Ground state of 25 particles with the inverse-cube repulsion 1/r³ in a 3D harmonic trap

25 identical classical particles move in 3 dimensions, each with the energy U = ρ²/2 at distance ρ from the centre. Each of the 300 pairs adds v = 1/r³, with r the straight-line distance. Enclose the lowest energy E₀ over all configurations.

Bounds are rounded outwards (lower ones down, upper ones up). Gaps come from the printed bounds, and shares of the gap are rounded so that they add up.

The tangent in r² at r = 2.38 gives v ≥ 0.18544 − 0.019643r² (rounded outwards). As Σ_pairs r² ≤ 25 Σρ², each particle is left with U − 0.491075ρ² ≥ 0, and E₀ ≥ 55.6.

The best of 600 numerical descents (point group Cs), with its particles grouped by ρ, and with distances and energies from the unrounded positions:
particles | ρ | nearest r | ΣU | Σv within
4 | 0.85 to 0.88 | 1.38 to 1.42 | 1.519 | 2.084
21 | 1.9 to 2.21 | 1.38 to 1.55 | 44.521 | 17.279
Pairs between rows add 11.331. The total, verified and rounded up, gives E₀ ≤ 76.74.

Let K(x, x′) = Σ_m K_m(ρ, ρ′) P_m(cos γ), with Legendre polynomials of the angle γ at the centre. If each K_m is a positive semidefinite form in a few functions of ρ, then Σ_ij K, with i = j included, is a sum of squares. Subtracting it and sharing the one-body terms among the pairs gives E₀ ≥ 300 min [v − 2K(x, x′) + W(x) + W(x′)] with W = [U − K(x, x)]/24. With functions adapted to the trial configuration above, a semidefinite program picks K at sampled positions, and the minimum is then bounded rigorously on small cells, and far out by the growth of U. Its dual, the relaxed optimum, is a pair distribution that no configuration need have. The table gives its (uncertified) particle count and mean ρ in zones cut midway between the rows above. Gaps are relative to 25a|v′(a)| = 24.6, with a = 1.45 the median nearest distance.
functions for m = 0, 1, … | relaxed optimum | lower bound | gap | seconds
3 1 1 1 | 16.09 at 1.29, 8.91 at 2.17 | 62.2 | 59% | 4.2
4 2 2 1 1 1 | 1.38 at 0.48, 23.62 at 1.86 | 71.68 | 21% | 4.3
5 3 3 2 2 1 1 | 4.16 at 0.97, 20.84 at 2.01 | 75.71 | 4.2% | 5.2
6 4 4 3 3 2 2 1 1 1 | 4.05 at 0.89, 20.95 at 2.05 | 76.35 | 1.6% | 5.7
6 5 4 4 3 3 3 2 2 1 1 1 1 | 3.86 at 0.87, 21.14 at 2.05 | 76.46 | 1.1% | 6.5

A harmonic costs nothing on a thin shell where its own sum vanishes. On the trial's largest row, the unrounded angles give Σ_ij P_m(cos γ) = 0.003, 0.02, 0.32, 0.37, 0.51, 0.89, 10.41, 99.82, 22.54, 16.43, 3.64, 5.9 for m = 1 to 12. Of the best kernel's gap of 0.28 (with shares from unrounded values), 30% is the trial's Σ_ij K, led by m = 7 (13%), m = 5 (5%) and m = 6 (3%). Passing from sampled positions to whole cells loses 10%, and the rest is pairs above the minimum.

The number n of particles with ρ < 1.375 is 4 in the trial and 3.86 in the best kernel's relaxed optimum. Once n is fixed, pairs with two, one or no particles there can have separate minima. For n = 4 a new kernel gives 6 × 0.25914 + 84 × 0.255091 + 210 × 0.254755 ≥ 76.48. One more kernel is made for n = 0 to 3 together and one for n = 5 to 25 together (19 s in all), and each n takes the best bound from any kernel, the earlier ones included:
n | E, at least
0 | 76.65
1 | 76.62
2 | 76.58
3 | 76.51
4 | 76.48
5 | 76.53
6 | 76.62
7 | 76.72
8 to 25 | 76.82
Bounds above 76.74 rule out all but n = 0 to 7 for a ground state. In all, 76.48 ≤ E₀ ≤ 76.74, a gap of 1.1% against the tangent's 86%.